Raising a lower bound one Pauli string at a time: 6 electrons in 4 orbitals of the nitronium ion with its O1–N and N–O3 bonds stretched to 1.25 Å

The nitronium ion (NO₂⁺, SMILES O=[N+]=O, with its heavy atoms numbered from the left), with its O1–N and N–O3 bonds stretched from 1.09 to 1.25 Å. We keep 6 electrons in 4 delocalized RHF/cc-pVDZ orbitals, named by their main parts, and freeze the other 16. Filled in the mean field: 1 = s(O1), 2 = π(O1–N) + π(N–O3), 3 = π(O1–N) − π(N–O3). Empty: 4 = π*(O1–N–O3).

With 3 up and 3 down electrons there are 16 determinants, which fit in 4 qubits. Qubits 1 and 2 say which orbital has no up electron, as 00, 10, 01 or 11 for orbitals 1 to 4, and qubits 3 and 4 say which has no down electron. In Pauli strings, with rounded coefficients in millihartree and without its constant or any very small terms, H is defined as the average of this sum and its image under the exchange of qubits 1 ↔ 3 and 2 ↔ 4:
−50 X1 + 436 Z1 + 80 X2 + 518 Z2 − 53 X1X2 + 50 X1Z2 − 53 Y1Y2 − 80 Z1X2 + 77 Z1Z2 + 44 X1X3 − 50 X1Z3 + 58 Z1Z3 − 24 X1X4 − 50 X1Z4 + 67 Z1X4 + 61 Z1Z4 + 52 X2X4 + 10 X2Z4 + 26 Z2Z4 + 94 X1X2X3 − 53 X1X2Z3 − 52 X1Z2X3 + 50 X1Z2Z3 + 57 Y1Y2X3 − 53 Y1Y2Z3 − 24 Z1X2X3 − 67 Z1X2Z3 − 50 Z1Z2X3 + 49 Z1Z2Z3 − 26 X1X2X4 − 53 X1X2Z4 − 24 X1Z2X4 + 50 X1Z2Z4 + 26 Y1Y2X4 − 53 Y1Y2Z4 − 36 Z1X2X4 − 10 Z1X2Z4 − 3 Z1Z2X4 + 50 Z1Z2Z4 + 54 X1X2X3X4 − 57 X1X2X3Z4 + 67 Y1Y2X3X4 − 26 X1X2Z3X4 − 53 X1X2Z3Z4 + 44 X1Z2X3Z4 − 94 Y1Y2X3Z4 − 24 X1Z2Z3X4 + 50 X1Z2Z3Z4 + 54 Y1Y2Y3Y4 + 26 Y1Y2Z3X4 − 53 Y1Y2Z3Z4 + 52 Z1X2Z3X4 + 3 Z1X2Z3Z4 + 28 Z1Z2Z3Z4

E₀ is the lowest eigenvalue of this H. Its energy is linear in the moments, the expectation values of Pauli strings. As H is real, we can take the state to be real, so that strings with an odd number of Y's have moment zero. We also average the state over the exchange, so that a string and its image have the same moment. Minimizing ⟨H⟩ over all values of the moments that meet a chosen set of necessary conditions is a semidefinite program, and gives a lower bound (the moment or sum-of-squares hierarchy, or bootstrap).

The conditions that we impose are:
- Box bounds: every moment is within ±1.
- The square O†O has ⟨O†O⟩ ≥ 0 for every real combination O of the operators in a chosen basis, so that their moment matrix ⟨A†B⟩ is positive semidefinite. The basis can hold 1 and any string, times i if it has an odd number of Y's. Products follow from X² = Y² = Z² = 1, XY = iZ, YZ = iX and ZX = iY. A moment enters the program when it first appears in H or in a condition, so a larger basis can bring new unknowns. So we test a candidate on the known part of its matrix, leaving out the operators whose products with it are new moments.

This H is small enough to diagonalize, so we do that first. To make a trial state, we take the main kets of the exact lowest state, and optimize and round their amplitudes. This trial state, which we don't normalize, gives an upper bound. Its kets give the qubits in order, with Z = 1 on 0 and Z = −1 on 1.
ψ = 100|1111⟩ − 18|0101⟩ − 12|1010⟩ + 5|1110⟩ + 5|1011⟩ − |0000⟩
Its energy is U ≈ −845.914, and its correlation energy, counted from its first ket, is 43. By the gap we mean U minus the lower bound, and by a gain or loss a rise or fall of the lower bound. We also use E₀ to judge our progress and decide when to stop.

We start with these operators in the basis:
Basis: 1, X1, Z1, X2, Z2, X3, Z3, X4, Z4
The bound is then −2547.

At each step we look for single operators or small groups that would rule out the current minimizer, and shortlist them, mainly by cheap estimates that use ψ. We try each candidate by solving again, and keep the one that raises the bound most per operator. Those that we show or work through are picked afterwards: the winner, and a sample that favours large gains and violations. Choices are made before rounding, and ties or very near ties are broken arbitrarily. Gains, losses and computed bounds follow from the rounded gaps, so a very small gain or loss shows as zero. Moments, matrix entries, weights and other diagnostics are each rounded from unrounded values, so they can disagree in the last digits, or show as zero when small. Numbers are computed in floating point unless they are called proved. Proved bounds are rounded outwards, and the windows between them come from the printed numbers, as do percentages. By the minimizer we mean the optimal moments, taken near their analytic centre if they aren't unique.

In tables, O combines the new operators, and perhaps some already in the basis, so that its square has a negative average at the minimizer.

Steps 1 to 5, showing only what we keep:
step | gap | add | O | ⟨O†O⟩ | in ψ | gain
1 | 1701 | Y1Y2X3 | Y1Y2X3 − 0.7 X3 + 0.6 X4 − 0.6 Z4 | −2.1 | 2.3 | 234
2 | 1467 | X1X2X3 | X1X2X3 + 0.9 X2 + 0.9 X4 | −2.3 | 1.7 | 246
3 | 1221 | Z1Z2X3Z4 | Z2 + Z1Z2X3Z4 + 1 | −2.8 | 1.1 | 263
4 | 958 | Z1X2 | Z4 − Z1X2 + 1 | −2.8 | 1.0 | 244
5 | 714 | Z1X3X4 | Z2 − Z1X3X4 + 1 | −2.9 | 1.1 | 141

The dual solution is a certificate: it writes ⟨H⟩ as the bound plus nonnegative terms, such as weighted squares. A term's slack is its value in ψ, so the slacks add up to the gap and show where the bound, or ψ, falls short. In a tight certificate, an operator's square can therefore have a large weight only if the operator nearly annihilates ψ. A certificate's split into squares isn't unique, so squares that we quote in different places can come from different splits.

Step 6. The gap is 573. We try 51 candidates, and show 8.
Terms with most slack, taking at most one from each block: the square of Y1Y2X3 + 0.93 Z2 + 0.83 Z1 + 1.41 + … with weight 46 has 103; 28(1 + ⟨Z1Z2Z3Z4⟩) has 56; 54(1 + ⟨Y1Y2Y3Y4⟩) has 55.
The off-diagonal moments that lower the minimizer's energy most, relative to ψ, are ⟨Y1Y2Y3Y4⟩ = −1 (0.02 in ψ; coefficient 54 in ⟨H⟩, counting every term with this moment), ⟨Y1Y2Z3⟩ = 1 (0.00 in ψ; coefficient −53 in ⟨H⟩) and ⟨Y1Y2Z3Z4⟩ = 1 (0.00 in ψ; coefficient −53 in ⟨H⟩).
add | O | ⟨O†O⟩ | in ψ | gain
iX1Y2, Z1Y3Y4, X2X3Z4 | X2X3Z4 − 0.9 iX1Y2 + 0.9 Z1Y3Y4 − 0.8 Z1 | −5.2 | 2.3 | 310
Y3Y4 | Y3Y4 + 0.9 X2 + 0.9 Z1X2 | −2.1 | 1.1 | 109
Y1Y2Z3 | Z4 − Y1Y2Z3 + 1 | −2.7 | 1.1 | 128
Z1Z2Z3 | Z4 + Z1Z2Z3 + 1 | −2.7 | 1.1 | 61
Y1Y2X4 | Y1Y2X4 + 0.9 Z3 + 0.9 | −2.1 | 1.1 | 73
Z1Y3Y4 | Z2 − Z1Y3Y4 + 1 | −2.7 | 1.1 | 141
Y1Y2Y3Y4 | Y1Y2Y3Y4 + 0.9 Z2 + 1.3 | −1.1 | 1.3 | 53
iZ1X2Y3X4 | iZ1X2Y3X4 − 0.9 X3 + 0.9 Y1Y2X3 | −1.9 | 2.2 | 73
We keep Z1Y3Y4. The new certificate has Z1Y3Y4 in the square of Z2 − 0.69 Z1Y3Y4 − 0.49 X2 + 1 + …, with weight 39, and its cross terms with Z1Y3Y4 supply all of the coefficient −53 of ⟨Y1Y2Z3⟩ in ⟨H⟩.

Step 7. The gap is 432. We try 51 candidates, and show 11.
The minimizer has ⟨Y1Y2Y3Y4⟩ = −1 (0.02 in ψ; coefficient 54 in ⟨H⟩), ⟨Z1X2Z3X4⟩ = −1 (−0.22 in ψ; coefficient 52 in ⟨H⟩) and ⟨X1Z2X3Z4⟩ = −1 (−0.34 in ψ; coefficient 44 in ⟨H⟩). For O = iX1Y2 − Z1Y3Y4 − X2X3Z4 − iY1Z2Z3X4,
⟨O†O⟩ = 4 + 4⟨Y1Y2Y3Y4⟩ + 4⟨X1Z2X3Z4⟩ + 4⟨Z1X2Z3X4⟩ = 4.00 − 4.00 − 4.00 − 4.00 = −8.00, against 1.8 in ψ.
Adding iX1Y2, X2X3Z4 and iY1Z2Z3X4 would bring in the new moments ⟨Y1X2Y3Z4⟩ and ⟨Y1Z2Z3Y4⟩, and constrain ⟨Y1Y2Y3Y4⟩, ⟨Z1X2Z3X4⟩, ⟨X1Z2X3Z4⟩, ⟨X1Z2X4⟩ and 2 more, whose box-bound terms have slack 55 + 41 + 29 + 24 + 27 = 176. They gain 187, and separately they gain 35, 86 and 52.
Other candidates:
add | O | ⟨O†O⟩ | in ψ | gain
iY3 | Z1Z2X3Z4 + 0.9 X3 − 0.9 iY3 | −1.9 | 1.2 | 41
iZ1Y2 | Z1Z2X3Z4 + 0.7 X3 − 0.7 iZ1Y2 | −0.72 | 0.68 | 45
Z1Z2 | Z1Z2 + 0.8 Z3 − 0.8 X4 | −1.1 | 0.67 | 78
X3Z4 | X3Z4 − 0.9 X2 − 0.9 Z1X2 | −2.0 | 1.1 | 85
Z1X3Z4 | Z1X3Z4 − 0.9 X2 − 0.9 Z1X2 | −2.0 | 1.1 | 82
Z1Z3Z4 | Z2 + Z1Z3Z4 + 1 | −2.7 | 1.1 | 64
X2X3Z4 | X2X3Z4 − 0.9 Z1 − 0.9 | −2.0 | 1.1 | 86
X2Z3X4 | X2Z3X4 + 0.8 Z1 − 0.8 Z1Y3Y4 | −1.3 | 1.9 | 52
Y1Y2Y3Y4 | Y1Y2Y3Y4 + 0.9 Z2 + 1.3 | −1.1 | 1.3 | 53
Z1Z2Z3Z4 | Z2 + Z1Z2Z3Z4 + 1 | −2.7 | 1.1 | 82
We keep X2X3Z4.

Step 8. The gap is 346. We try 50 candidates, and show 7.
Terms with most slack: the square of Z2 + 0.96 Y1Y2X3 + 0.91 X4 + 1.59 + … with weight 41 has 87; 28(1 + ⟨Z1Z2Z3Z4⟩) has 56.
(a) The minimizer has ⟨Z1Z2Z3Z4⟩ = −1 (0.99 in ψ), ⟨Z2⟩ = −0.86 and ⟨Z1Z2Z3⟩ = −1. For O = Z2 + Z1Z2Z3Z4 + 1,
⟨O†O⟩ = 3 + 2⟨Z1Z2Z3⟩ + 2⟨Z2⟩ + 2⟨Z1Z2Z3Z4⟩ = 3.00 − 2.00 − 1.72 − 2.00 = −2.72, against 1.1 in ψ.
Adding Z1Z2Z3Z4 would bring in the new moment ⟨Z1Y2Y3⟩, and constrain ⟨Z1Z2Z3Z4⟩ and ⟨Z1Z2Z3⟩, whose box-bound terms have slack 56 + 2 = 58. It gains 83.
(b) The minimizer has ⟨Y1Y2Y3Y4⟩ = −1 (0.02 in ψ; coefficient 54 in ⟨H⟩), ⟨X1Z2X3Z4⟩ = −1 (−0.34 in ψ; coefficient 44 in ⟨H⟩) and ⟨Z1X2Z3X4⟩ = −0.68 (−0.22 in ψ; coefficient 52 in ⟨H⟩). For O = iY1Z2Z3X4 + 0.9 Z1Y3Y4 + 0.9 X2X3Z4,
⟨O†O⟩ = 2.62 + 1.8⟨X1Z2X3Z4⟩ + 1.8⟨Y1Y2Y3Y4⟩ + 1.62⟨Z1X2Z3X4⟩ = 2.62 − 1.80 − 1.80 − 1.10 = −2.08, against 1.7 in ψ.
Adding iY1Z2Z3X4 would bring in the new moments ⟨Y1X2Y3Z4⟩ and ⟨Y1Z2Z3Y4⟩, and constrain ⟨Y1Y2Y3Y4⟩, ⟨X1Z2X3Z4⟩ and ⟨Z1X2Z3Z4⟩, whose box-bound terms have slack 55 + 29 + 3 = 87. It gains 72.
Gains from other candidates: iX1Y2 → 83; Z1Z2 and Z3Z4 → 137; Z1Z3 → 31; Z1Z3Z4 → 64; X2Z3Z4, iY2Z3Z4 and iZ1Y2Z3Z4 → 88.
We keep Z1Z2Z3Z4. To see why Z1Z2Z3Z4 and Z4 go together, note that Z1Z2Z3Z4|1111⟩ = −Z4|1111⟩. So this ket of ψ is annihilated by Z1Z2Z3Z4 + Z4. Its square averages to 0.065 in ψ, against 1.0 for Z1Z2Z3Z4 alone. The new certificate has Z1Z2Z3Z4 in the square of Z4 − 0.77 X2 + 0.69 Z1Z2Z3Z4 + 0.45 Z1X3X4 + …, with weight 47, and its cross terms with Z1Z2Z3Z4 supply −29 of the coefficient −53 of ⟨Y1Y2Z4⟩ in ⟨H⟩.

Step 9. The gap is 263.0. We try 50 candidates, and show 7.
Off the diagonal, the energy is lowered most by ⟨Y1Y2Y3Y4⟩ = −1 (0.02 in ψ; coefficient 54 in ⟨H⟩), ⟨Y1Y2X3Z4⟩ = 0.44 (0.02 in ψ; coefficient −94 in ⟨H⟩) and ⟨X2X4⟩ = −0.85 (−0.22 in ψ; coefficient 52 in ⟨H⟩).
The minimizer has ⟨Y1Y2Y3Y4⟩ = −1 (0.02 in ψ; coefficient 54 in ⟨H⟩), ⟨X1Z2X3Z4⟩ = −1 (−0.34 in ψ; coefficient 44 in ⟨H⟩) and ⟨Z1X2Z3X4⟩ = −0.62 (−0.22 in ψ; coefficient 52 in ⟨H⟩). For O = X1X2Z3X4 − 0.9 iY2Y3Y4 − 0.9 Z1Z2X3Z4,
⟨O†O⟩ = 2.62 + 1.8⟨X1Z2X3Z4⟩ + 1.8⟨Y1Y2Y3Y4⟩ + 1.62⟨Z1X2Z3X4⟩ = 2.62 − 1.80 − 1.80 − 1.00 = −1.98, against 1.7 in ψ.
Adding iY2Y3Y4 and X1X2Z3X4 would bring in 5 new moments. They gain 72.9, and separately they gain 7.7 and 44.0.
Other candidates:
add | O | ⟨O†O⟩ | in ψ | gain
iX1Y2 | iX1Y2 − 0.9 Z1Y3Y4 − 0.9 X2X3Z4 | −2.0 | 1.7 | 74.9
Z2X3Z4 | Z2X3Z4 + 0.7 X1 + 0.7 Z1Y3Y4 | −0.82 | 1.4 | 36.7
iY1X2Y3Y4 | Z2 − 0.7 iY1X2Y3Y4 + 0.7 | −0.67 | 0.66 | 35.6
iY1Z2Z3X4 | iY1Z2Z3X4 + 0.9 Z1Y3Y4 + 0.9 X2X3Z4 | −2.0 | 1.7 | 68.9
Z1X2Z3Z4 | Z1X2Z3Z4 − 0.9 Z1Z2Z3Z4 − 0.7 Z1 + 0.8 | −1.6 | 1.1 | 18.5
iZ1Z2Y3Z4 | iZ1Z2Y3Z4 − 0.9 Z1 + 0.8 X3 + 0.7 Z4 − 0.6 Z1Z2X3Z4 | −0.64 | 0.34 | 19.0
We keep iX1Y2.

If a square averages to −v at the minimizer, forcing it up to zero should raise the bound by about kv²/2, where k is its stiffness. A new operator often gains more than that, since it allows other squares too. One extra solve gives the stiffness of every square: 1/k = gᵀ(∇²Φ)⁻¹g, where g is the gradient of that average with respect to the independent moments, and Φ = −μ Σ log det is the interior-point solver's barrier, summed over the blocks and scalar inequalities, at the central path's point with μ = gap/200. These estimates can be a poor guide, so we leave them out at steps where box bounds account for much of the gap.

Step 10. The gap is 188.1. We try 50 candidates, and show 13.
Terms with most slack: the square of Z2 + 0.86 X4 + 0.85 Z1 + 1.93 + … with weight 45 has 82.
(a) The minimizer has ⟨Z1X2Z3Z4⟩ = −1 (−0.11 in ψ; coefficient 3 in ⟨H⟩) and ⟨Z1Z2Z3Z4⟩ = 0.91. For O = Z1X2Z3Z4 − 0.9 Z1Z2Z3Z4 + 1.3,
⟨O†O⟩ = 3.5 + 2.6⟨Z1X2Z3Z4⟩ − 2.34⟨Z1Z2Z3Z4⟩ = 3.50 − 2.60 − 2.13 = −1.23, against 0.91 in ψ.
Adding Z1X2Z3Z4 would bring in the new moments ⟨Y1Y4⟩ and ⟨Y1Z2Y3⟩, and give the enlarged matrix the lowest eigenvalue −1.0, whose eigenvector's square has stiffness 25, which suggests a gain of 13. It gains 23.8.
(b) The minimizer has ⟨X2⟩ = −0.07 and ⟨Z2⟩ = −0.90. For O = iY4 + Z1Z2Z3Z4 − 0.6 X4 − 0.6,
⟨O†O⟩ = 2.72 + 2⟨Z1X2Z3Z4⟩ + 1.2⟨Z2⟩ − 1.2⟨Z1Z2Z3Z4⟩ + 0.72⟨X2⟩ = 2.72 − 2.00 − 1.08 − 1.09 − 0.05 = −1.50, against 0.22 in ψ.
Adding iY4 would bring in the new moment ⟨X1Y2Y4⟩, and give eigenvalue −0.85 and stiffness 29, so we expect 10. It gains 45.6.
Gains from other candidates: iZ1Y2 → 29.8; Z2X4 → 37.0; X3X4 → 26.7; Z1X2X4 → 15.5; Z1X2Z4 → 17.0; Z1X3Z4 → 34.0; iZ1Y3X4 → 27.0; Z1Z3Z4 → 16.7; X2Z3Z4 → 16.7; Z1Z2X3X4 → 26.6; Z1Z2Y3Y4 → 36.8.
We keep iY4. Note that iY4|1111⟩ = X4|1111⟩. So this ket of ψ is annihilated by iY4 − X4. Its square averages to 0.065 in ψ, against 1.0 for iY4 alone. The new certificate has iY4 in the square of X4 − 0.85 iY4 + 0.56 Z1 + 0.96 + …, with weight 66.

Step 11. The gap is 142.5. We try 50 candidates, and show 10.
Off the diagonal, the energy is lowered most by ⟨Y1Y2X3Z4⟩ = 0.54 (0.02 in ψ; coefficient −94 in ⟨H⟩), ⟨X1Z2Z4⟩ = −0.59 (0.00 in ψ; coefficient 50 in ⟨H⟩), ⟨Y1Y2Y3Y4⟩ = −0.46 (0.02 in ψ; coefficient 54 in ⟨H⟩) and ⟨Y1Y2Z3Z4⟩ = 0.45 (0.00 in ψ; coefficient −53 in ⟨H⟩).
add | lowest eigenvector of the enlarged matrix | eigenvalue −v | eigenvector's square in ψ | k | kv²/2 | gain
Y1Y2 | 0.6 iX1Y2 + 0.5 Y1Y2 − 0.4 X2X3Z4 − 0.3 Z4 + … | −0.23 | 0.082 | 330 | 8.7 | 12.7
Z1Z2 | 0.6 Z1Z2 − 0.5 X4 + 0.3 Z2 + 0.2 iY4 + … | −0.77 | 0.14 | 36 | 11 | 46.4
iY1X2Z4 | 0.5 iY1X2Z4 + 0.4 iX1Y2 − 0.4 Z1X2 + 0.3 Y1Y2X3 + … | −0.33 | 0.14 | 240 | 13 | 18.4
Z1X3Z4 | 0.5 Z1X3Z4 + 0.5 Z1Z2X3Z4 + 0.4 iX1Y2 + 0.4 Z1 + … | −0.40 | 0.21 | 280 | 22 | 28.3
iZ1Y3X4 | 0.6 Z1Y3Y4 + 0.5 iZ1Y3X4 − 0.3 Z1Z2Z3Z4 − 0.2 iX1Y2 + … | −0.28 | 0.12 | 620 | 24 | 21.2
Z1Z3Z4 | 0.6 Z1Z3Z4 − 0.5 Z1X2 − 0.3 Z2 + 0.2 iX1Y2 + … | −0.78 | 0.14 | 33 | 10 | 14.9
iY2Z3Z4 | 0.6 Z2 − 0.6 iY2Z3Z4 − 0.3 Z1X2 + 0.2 + … | −0.59 | 0.080 | 25 | 4.4 | 5.0
Z2Y3Y4 | 0.6 Z2Y3Y4 − 0.4 Z1 + 0.3 Z1X3X4 − 0.3 + … | −0.60 | 0.13 | 140 | 25 | 25.7
iY1Z2Z3X4 | 0.6 Z1Y3Y4 + 0.5 iY1Z2Z3X4 + 0.4 X2X3Z4 − 0.4 iX1Y2 + … | −0.44 | 0.32 | 130 | 13 | 15.8
Z1Z2Y3Y4 | 0.5 Z1Z2Y3Y4 + 0.4 Z1Y3Y4 − 0.3 Z1 − 0.5 + … | −0.34 | 0.081 | 390 | 23 | 30.9
We keep Z1Z2. Note that Z1Z2|1111⟩ = −Z1|1111⟩. So this ket of ψ is annihilated by Z1Z2 + Z1. Its square averages to 0.065 in ψ, against 1.0 for Z1Z2 alone. The new certificate has Z1Z2 in the square of Z1Z2 + 0.89 Z1 − 0.28 Z1Y3Y4 + 0.56 + …, with weight 90, and its cross terms with Z1Z2 supply −50 of the coefficient −53 of ⟨Y1Y2Z4⟩ in ⟨H⟩.

Step 12. The gap is 96.1. We try 51 candidates, and show 7.
Terms with most slack: the square of Z1Y3Y4 − 0.88 Z1 − 0.82 iX1Y2 − 1.07 + … with weight 31 has 36.
Off the diagonal, the energy is lowered most by ⟨Y1Y2X3Z4⟩ = 0.38 (0.02 in ψ; coefficient −94 in ⟨H⟩), ⟨Y1Y2Y3Y4⟩ = −0.45 (0.02 in ψ; coefficient 54 in ⟨H⟩) and ⟨X1Z2X3Z4⟩ = −0.70 (−0.34 in ψ; coefficient 44 in ⟨H⟩).
add | eigenvector | −v | in ψ | k | kv²/2 | gain
Z2Z4 | 0.6 Z2Z4 + 0.5 Z4 + 0.3 Z2 + 0.2 + … | −0.17 | 0.16 | 470 | 6.8 | 10.0
Z1X3Z4 | 0.5 Z1X3Z4 + 0.4 Z1Z2X3Z4 + 0.4 Z1Z2 + 0.3 Z1 + … | −0.41 | 0.13 | 610 | 51 | 33.5
iZ1Y3X4 | 0.5 Z1Y3Y4 + 0.5 iZ1Y3X4 + 0.4 X2 − 0.3 iX1Y2 + … | −0.22 | 0.11 | 640 | 15 | 15.4
X1X2X3Z4 | 0.5 X1X2X3Z4 + 0.4 Z1Z2 + 0.4 Z4 + 0.3 + … | −0.28 | 0.065 | 210 | 8.2 | 12.3
iY1X2X3Z4 | 0.5 iY1X2X3Z4 + 0.5 Z2 − 0.3 Z1Y3Y4 + 0.4 + … | −0.22 | 0.11 | 280 | 6.8 | 8.5
Y1Y2X3Z4 | 0.6 Y1Y2X3Z4 + 0.4 Z1X2 − 0.3 Z4 − 0.5 + … | −0.41 | 0.044 | 160 | 13 | 16.3
iY1Z2Z3X4 | 0.6 Z1Y3Y4 + 0.5 iY1Z2Z3X4 + 0.4 X2X3Z4 − 0.4 iX1Y2 + … | −0.42 | 0.26 | 240 | 21 | 19.1
We keep Z1X3Z4. Note that Z1X3Z4|1111⟩ = −Z1Z2X3Z4|1111⟩. So this ket of ψ is annihilated by Z1X3Z4 + Z1Z2X3Z4. Its square averages to 0.065 in ψ, against 1.0 for Z1X3Z4 alone. The new certificate has Z1X3Z4 in the square of Z1Y3Y4 − 0.82 iX1Y2 + 0.78 X2X3Z4 − 0.77 Z1X3Z4 + …, with weight 32, and its cross terms with Z1X3Z4 supply −41 of the coefficient −94 of ⟨Y1Y2X3Z4⟩ in ⟨H⟩.

Step 13. The gap is 62.6. We try 50 candidates, and show 9.
Terms with most slack: the square of Z1Y3Y4 − 0.82 iX1Y2 + 0.79 X2X3Z4 − 0.71 Z1X3Z4 + … with weight 32 has 34.
(a) The minimizer has ⟨X1Z2X3Z4⟩ = −0.73 (−0.34 in ψ; coefficient 44 in ⟨H⟩) and ⟨Z1Z2⟩ = 0.76. For O = X2X3Z4 − 0.7 iX1Y2 + 0.7 iZ1Y2X3Z4,
⟨O†O⟩ = 1.98 + 1.4⟨X1Z2X3Z4⟩ − 1.4⟨Z1Z2⟩ = 1.980 − 1.022 − 1.064 = −0.106, against 0.24 in ψ.
Adding iZ1Y2X3Z4 would bring in the new moments ⟨Y2Y4⟩ and ⟨Y1Z2Z3Y4⟩, and give eigenvalue −0.17 and stiffness 310, so we expect 4.5. It gains 6.1.
(b) The minimizer has ⟨Y1Y2Y3Y4⟩ = −0.32 (0.02 in ψ; coefficient 54 in ⟨H⟩) and ⟨Z1X2Z3X4⟩ = −0.18. For O = iX1Y2 − Z1Y3Y4 − X2X3Z4 − iY1Z2Z3X4,
⟨O†O⟩ = 4 + 4⟨Y1Y2Y3Y4⟩ + 4⟨X1Z2X3Z4⟩ + 4⟨Z1X2Z3X4⟩ = 4.00 − 1.28 − 2.92 − 0.72 = −0.92, against 1.8 in ψ.
Adding iY1Z2Z3X4 would bring in the new moments ⟨Y1X2Y3Z4⟩ and ⟨Y1Z2Z3Y4⟩, and give eigenvalue −0.43 and stiffness 240, so we expect 22. It gains 21.0.
Gains from other candidates: iY1Z2 → 11.2; X3X4 → 12.6; iX3Y4 → 4.9; X1Z2X3 → 11.6; Z1X2Z3 → 8.6; Z1X2X4 → 6.0; Z1Z2Y3Y4 → 17.2.
We keep iY1Z2Z3X4.

Step 14. The gap is 41.6. We try 50 candidates, and show 10.
Terms with most slack: the square of Z3 − 0.93 Z1X2 + 0.86 Z2 + 1.39 + … with weight 30 has 17.
(a) The minimizer has ⟨X1Z2X3Z4⟩ = 0.11 (−0.34 in ψ; coefficient 44 in ⟨H⟩), ⟨Z2⟩ = −0.93, ⟨Z1Z2⟩ = 0.76 and ⟨X1Z2X3⟩ = 0.35. For O = Y1Z2Z3Y4 + 0.9 iY1Z2Z3X4 − 0.8 Z1Y3Y4 − 0.5 Z1X3X4,
⟨O†O⟩ = 2.7 + 1.8⟨Z2⟩ − 1.6⟨X1Z2X3⟩ − 1.44⟨X1Z2X3Z4⟩ − 0.8⟨Z1Z2⟩ = 2.70 − 1.67 − 0.56 − 0.16 − 0.61 = −0.30, against 0.17 in ψ.
Adding Y1Z2Z3Y4 would bring in the new moment ⟨Y1Z2Y4⟩, and give eigenvalue −0.24 and stiffness 180, so we expect 5.2. It gains 12.6.
(b) The minimizer has ⟨Z2⟩ = −0.929. For O = Z1Z2Y3Y4 + 0.9 Z1Y3Y4 − 0.4 iY1Z2Z3X4,
⟨O†O⟩ = 1.97 + 1.8⟨Z2⟩ − 0.8⟨X1Z2X3⟩ − 0.72⟨X1Z2X3Z4⟩ = 1.970 − 1.672 − 0.280 − 0.079 = −0.061, against 0.20 in ψ.
Adding Z1Z2Y3Y4 would give eigenvalue −0.20 and stiffness 280, so we expect 5.6. It gains 11.3.
Gains from other candidates: iY1X2 → 9.6; Z2Z3 → 5.7; Z2Z4 → 5.9; X3X4 → 8.4; Y3Y4 → 10.2; Z3X4, iZ3Y4 and iZ1X2Y3 → 21.5; iY1Z2X4 → 10.7; iZ1Y3X4 → 11.9.
We keep Y1Z2Z3Y4. Note that Y1Z2Z3Y4|1111⟩ = −iY1Z2Z3X4|1111⟩. So this ket of ψ is annihilated by Y1Z2Z3Y4 + iY1Z2Z3X4. Its square averages to 0.065 in ψ, against 1.0 for Y1Z2Z3Y4 alone. The new certificate has Y1Z2Z3Y4 in the square of iY1Z2Z3X4 + 0.86 Y1Z2Z3Y4 + 0.68 X2 + 0.61 X1X2X3 + …, with weight 37.

Steps 15 to 18, showing only what we keep:
step | gap | add | O | ⟨O†O⟩ | in ψ | gain
15 | 29.02 | X1Z2X3 | X4 − 0.9 iY4 − 0.8 Z2 − 0.7 Z1Z2 − 0.5 X1Z2X3 + 0.3 X2 | −0.16 | 0.089 | 11.92
16 | 17.10 | Z1Y2Y3Z4 | iY1Z2Z3X4 + 0.9 Y1Z2Z3Y4 + 0.8 X2X3Z4 − 0.7 Z1Y2Y3Z4 − 0.4 iX1Y2 | −0.24 | 0.081 | 5.74
17 | 11.36 | X1X3X4 | X1X2X3 + 0.9 Y1Y2X3 − 0.5 Z1Z2 + 0.4 X1X3X4 + 0.3 X2 + 0.5 | −0.052 | 0.054 | 5.84
18 | 5.52 | iZ1Y3Z4 | iY1Z2Z3X4 + Y1Z2Z3Y4 − 0.6 Z1X3Z4 + 0.6 iZ1Y3Z4 − 0.3 iX1Y2 + 0.2 X2X3Z4 | −0.019 | 0.028 | 2.67

With 18 operators added, the bound is −848.760 and the gap is 2.846. We stop here to keep the program small.

Putting every allowed operator into the basis would leave a gap of 0.030.

To see which of the first 17 choices still matter, we take each out of the final basis in turn:
operators | gain when added | loss if removed now
Y1Y2X3 | 234 | 47.0
X1X2X3 | 246 | 33.1
Z1Z2X3Z4 | 263 | 5.70
Z1X2 | 244 | 47.9
Z1X3X4 | 141 | 44.9
Z1Y3Y4 | 141 | 72.5
X2X3Z4 | 86 | 24.35
Z1Z2Z3Z4 | 83 | 55.1
iX1Y2 | 74.9 | 13.24
iY4 | 45.6 | 19.64
Z1Z2 | 46.4 | 36.5
Z1X3Z4 | 33.5 | 28.8
iY1Z2Z3X4 | 21.0 | 33.0
Y1Z2Z3Y4 | 12.6 | 16.67
X1Z2X3 | 11.92 | 11.68
Z1Y2Y3Z4 | 5.74 | 5.30
X1X3X4 | 5.84 | 3.76

A cheaper search takes the candidate with the highest score per operator at each step, without trying the others. Let −v be the lowest eigenvalue that the candidate's block would have at the minimizer, and s the average in ψ of that eigenvector's square. From the same start, each score picks up to 13 operators, and stops sooner if it finds no candidate that fits. These are its picks, and the gap after each:
By the violation v: X1X2X3X4 → 1542; Y1Y2 → 1334; Z1Z2Z3Z4 → 1196; X1Z2Z3X4 → 1051; Z3Z4 → 841; Z1X2X3X4 → 673; X1Z2X3Z4 → 558; iY4 → 457; Z1X2 → 247.8; Z2X3Z4 → 184.1; Y1Y2Z4 → 141.9; Y1Y2X3X4 → 100.6; iX1Y3 → 69.4.
By the relative violation v/(v + s): iZ1Z2Y4 → 1659; Z2Z3X4 → 1562; Z1Z2Z3X4 → 1483; X1Z2Z3 → 1351; Z3Z4 → 1242; Z2Z3 → 1223; iY1Z3 → 1197; iY3Z4 → 1106; Z1Z2X4 → 1000; Z2X4 → 863; Z1X4 → 733; X1Z3 → 684; iZ2Z3Y4 → 631.
By their product v²/(v + s): Z1Z2Z3Z4 → 1622; X1Z3 → 1422; Z2X4 → 1274; Z2Z4 → 1146; Y3Y4 → 918; X2X4 → 840; Z1Z3X4 → 703; iX1Y2X3X4 → 447; Z1Y3Y4 → 331; iX1Y2Y3Y4 → 189.7; Z1X3 and Z1Z2X3 → 139.0; Z2X3Z4 → 100.9.
The search above left 41.6 after 13 operators.

The sum-of-squares certificate for the conditions that we chose, rounded to rational numbers and verified in exact arithmetic, proves E₀ ≥ −848.761. These are some of its main squares:
weight | operator | slack
80 | X4 − 0.91 iY4 + 0.42 X1X2X3 + 0.65 + … | 0.54
56 | iY1Z2Z3X4 + 0.86 Y1Z2Z3Y4 − 0.64 Z1X3Z4 + 0.36 X2X3Z4 + … | 0.80
47 | Z1Z2 + 0.94 Z2 + 0.72 Z1 + 1.13 + … | 0.74
21 | Y1Y2X3 + 0.95 X1X2X3 + 0.59 Z3 + 0.83 + … | 0.30
10 | Z3 − 0.98 X2 − 0.95 Z1X2 + 2.05 + … | 0.47

With the trial state, we have proved −848.761 ≤ E₀ ≤ −845.914, a window of 2.847, or 6.6% of ψ's correlation energy. Our earlier diagonalization gave E₀ ≈ −845.944, so the lower bound is off by 2.817 and the upper by 0.030.